Sturm sequences for four atoms in a Kerr cavity with three excitations

A boson a and a spin 2 have H = Ua†²a² + δa†a + g(a†S⁻ + aS⁺), with a†a + Sᶻ = 1. Enclose the two lowest levels E₀ and E₁ for
  (a) U = −1, δ = 8, g = 1
  (b) U = 3, δ = −6, g = 2
  (c) U = 3, δ = 2, g = 3
  (d) U = 1, δ = 4, g = 2

Bounds are rounded outwards (lower ones down, upper ones up), and square roots are rounded up. Percentages come from the rounded numbers as printed, and are rounded up.

(a) In the states with k photons, for k = 0 to 3, H is tridiagonal, and the squared element from k to k + 1 is cₖ = g²(k + 1)(3 − k)(k + 2). The diagonal is d = (0, 8, 14, 18), and c = (6, 12, 12). With √c ≤ (2.5, 3.5, 3.5), Gershgorin gives E₀ ≥ −2.5. Gaussian elimination writes H − E as a sum of squares, weighted by the pivots q₀ = d₀ − E and qₖ₊₁ = dₖ₊₁ − E − cₖ/qₖ. By Sylvester's law of inertia, as many are negative as there are levels below E. They are exact fractions, shown rounded:
E | pivots (rounded) | levels below E
−0.8 | 0.80, 1.30, 5.57, 16.65 | 0
−0.7 | 0.70, 0.13, −78.63, 18.85 | 1
6.8 | −6.80, 2.08, 1.44, 2.85 | 1
6.9 | −6.90, 1.97, 1.01, −0.81 | 2
So −0.8 < E₀ < −0.7 and 6.8 < E₁ < 6.9. E₁ − E₀ is 7.6 to within 1.4%.

(b) The diagonal is d = (0, −6, −6, 0), and c = (24, 48, 48). With √c ≤ (4.9, 7, 7), Gershgorin gives E₀ ≥ −20.
E | pivots (rounded) | levels below E
−15.4 | 15.40, 7.84, 3.28, 0.76 | 0
−15.3 | 15.30, 7.73, 3.09, −0.23 | 1
−5.4 | 5.40, −5.04, 8.92, 0.02 | 1
−5.3 | 5.30, −5.23, 8.48, −0.36 | 2
So −15.4 < E₀ < −15.3 and −5.4 < E₁ < −5.3. E₁ − E₀ is 10 to within 1.0%.

(c) The diagonal is d = (0, 2, 10, 24), and c = (54, 108, 108). With √c ≤ (7.4, 10.4, 10.4), Gershgorin gives E₀ ≥ −15.8.
E | pivots (rounded) | levels below E
−10 | 10.00, 6.60, 3.64, 4.30 | 0
−9.9 | 9.90, 6.45, 3.14, −0.45 | 1
1.7 | −1.70, 32.06, 4.93, 0.40 | 1
1.8 | −1.80, 30.20, 4.62, −1.16 | 2
So −10 < E₀ < −9.9 and 1.7 < E₁ < 1.8. E₁ − E₀ is 11.7 to within 0.9%.

(d) The diagonal is d = (0, 4, 10, 18), and c = (24, 48, 48). With √c ≤ (4.9, 7, 7), Gershgorin gives E₀ ≥ −7.9.
E | pivots (rounded) | levels below E
−4.8 | 4.80, 3.80, 2.17, 0.66 | 0
−4.7 | 4.70, 3.59, 1.34, −13.04 | 1
2.5 | −2.50, 11.10, 3.18, 0.39 | 1
2.6 | −2.60, 10.63, 2.88, −1.24 | 2
So −4.8 < E₀ < −4.7 and 2.5 < E₁ < 2.6. E₁ − E₀ is 7.3 to within 1.4%.